Rotational levels of ⁷⁵As¹H up to J = 32

For the ³Σ⁻ state of ⁷⁵As¹H, with electron spin ignored, let ρ = r/(1.535 Å) > 0 be the scaled bond length and z = 1 − 1/ρ. At rotational quantum number J, in cm⁻¹,

H_J = 7.194(−d²/dρ² + J(J + 1)/ρ²) + V, V = 162200z² − 63000z³ − 165000z⁴ − 157000z⁵ + 770000z⁶.

The constant B = 7.194 belongs to the reduced mass 0.99445 u. V was fitted to CCSD(T)/def2-TZVPP energies from 1.22 to 2.18 Å (rms error 10 cm⁻¹ about its unrounded minimum) and made to keep a single well outside that range; the rounded numbers define H_J.

Bound the lowest eigenvalue E(J) for J ≤ 32, and the rotational constant B₀ = 7.194⟨1/ρ²⟩ of the J = 0 state. All claims are about this model, not about experiment.

Bounds, including the coefficients of linear ones, the range of B₀'s percentage change and any figure marked "at least", are rounded outwards (lower ones down, upper ones up). Gaps and percentages come from the printed numbers.

By Sturm's theorem V ≥ 117400z² for all z < 1. The right side is Kratzer's potential, 117400/ρ² − 234800/ρ + 117400. Its 1/ρ² term joins the centrifugal one, leaving a Coulomb problem at any J. With g = 117400/7.194 = 16319.1549 and n = ½ + √(g + (J + ½)²),

E(J) ≥ 117400·(1 − g/n²).

At J = 0, n = 128.247426 and E ≥ 915; at J = 32, n = 132.315799 and E ≥ 7968. The curve 115000(z + 0.005)² − 11, also under V and with its own g = 15985.5435, gives a lower bound β on the next level when n is raised by 1.

Trial functions ρ^p exp(−bρ) have rational moments. For J = 0 take p = 149.3 and b = 148, so that (298.6 − k)⟨zᵏ⁺¹⟩ = (2.6 − 2k)⟨zᵏ⟩ + k⟨zᵏ⁻¹⟩ and ⟨z⟩ = 0.00871, ⟨z²⟩ = 0.00337777, ⟨z³⟩ = 4.277×10⁻⁵, ⟨z⁴⟩ = 3.379×10⁻⁵, ⟨z⁵⟩ = −3.86×10⁻⁸ and ⟨z⁶⟩ = 5.76×10⁻⁷. The kinetic energy is 7.194·148²/297.6 = 529.494 and ⟨V⟩ = 547.874 − 2.695 − 5.575 + 0.006 + 0.444. The sum ε, rounded up below, is an upper bound, and with the variance σ² Temple's lower bound is ε − σ²/(β − ε).

J | Kratzer's bound | p | b | ε | σ² | β | Temple's bound
0 | 915 | 149.3 | 148 | 1069.55 | 1000 | 2698 | 1068.93
8 | 1425 | 148.8 | 147 | 1578.62 | 1110 | 3201 | 1577.93
16 | 2817 | 149.1 | 146 | 2975.39 | 1110 | 4574 | 2974.69
24 | 5030 | 148.2 | 143 | 5211.99 | 1330 | 6755 | 5211.11
32 | 7968 | 148.2 | 140 | 8212.09 | 1430 | 9649 | 8211.08

At J = 32 the gap between the bounds, relative to the rotational energy 7142, is 3.4% with Kratzer's curve (200 ms) and 0.014% with Temple's (60 ms, given β). Mixing in the powers ρ^(p−2) to ρ^(p+2) gives [8211.81322, 8211.81362], or 5.6×10⁻⁶% (4 ms, given β, p and b), and with ρ^(p−4) to ρ^(p+4) the gap is 1.4×10⁻⁷% (7 ms). Those nine functions give 1069.38787 ≤ E(0) ≤ 1069.38788, 1578.43755 ≤ E(8) ≤ 1578.43756, 2975.20491 ≤ E(16) ≤ 2975.20492, 5211.75538 ≤ E(24) ≤ 5211.75539 and 8211.81354 ≤ E(32) ≤ 8211.81355.

H_J is linear in λ = J(J + 1), so E is a minimum of linear functions and concave in λ. It lies above the chord from λ = 0 to 1056, and below the line given by the J = 0 trial function, whose ⟨1/ρ²⟩ is 296²/(298.6·297.6). For all 33 values of J at once,

1069.38 + 6.76366λ ≤ E(J) ≤ 1069.55 + 7.09302λ.

At J = 16 (λ = 272) this reads 2909.09552 ≤ E ≤ 2998.85144. The chord loses 66 there, against 160 for Kratzer's curve.

B₀ is the slope at λ = 0, so it lies between the slopes of the chords on either side. The operator is just as well defined for the unphysical λ = ±¼. Thirteen functions give E ≥ 1067.614568 at λ = −¼, E ≤ 1069.387873 at 0 and E ≥ 1071.161136 at ¼, so 7.09305 ≤ B₀ ≤ 7.09322. Zero-point motion thus changes the rotational constant of ⁷⁵As¹H by −1.404% to −1.400%. Dunham's first-order estimate, with ω = 2√(7.194·162200) and a₁ = −63000/162200 − 2, is B + 3B²(1 + a₁)/ω = 7.09422, too high by at least 0.0010.

Concavity also makes the rigid rotor E(0) + B₀λ an upper bound. Its certified excess, beside the usual centrifugal estimate (7.194²/162200)λ², is:

J | excess | estimate
8 | [1.649, 1.663] | 1.6541
16 | [23.492, 23.539] | 23.6063
24 | [113.46, 113.57] | 114.87
32 | [347.83, 348.02] | 355.81

At J = 32 the estimate is too high by at least 7.7.

Gaps and ratios use the printed bounds unless stated. Intermediate decimals and uncertified values are each rounded from full precision.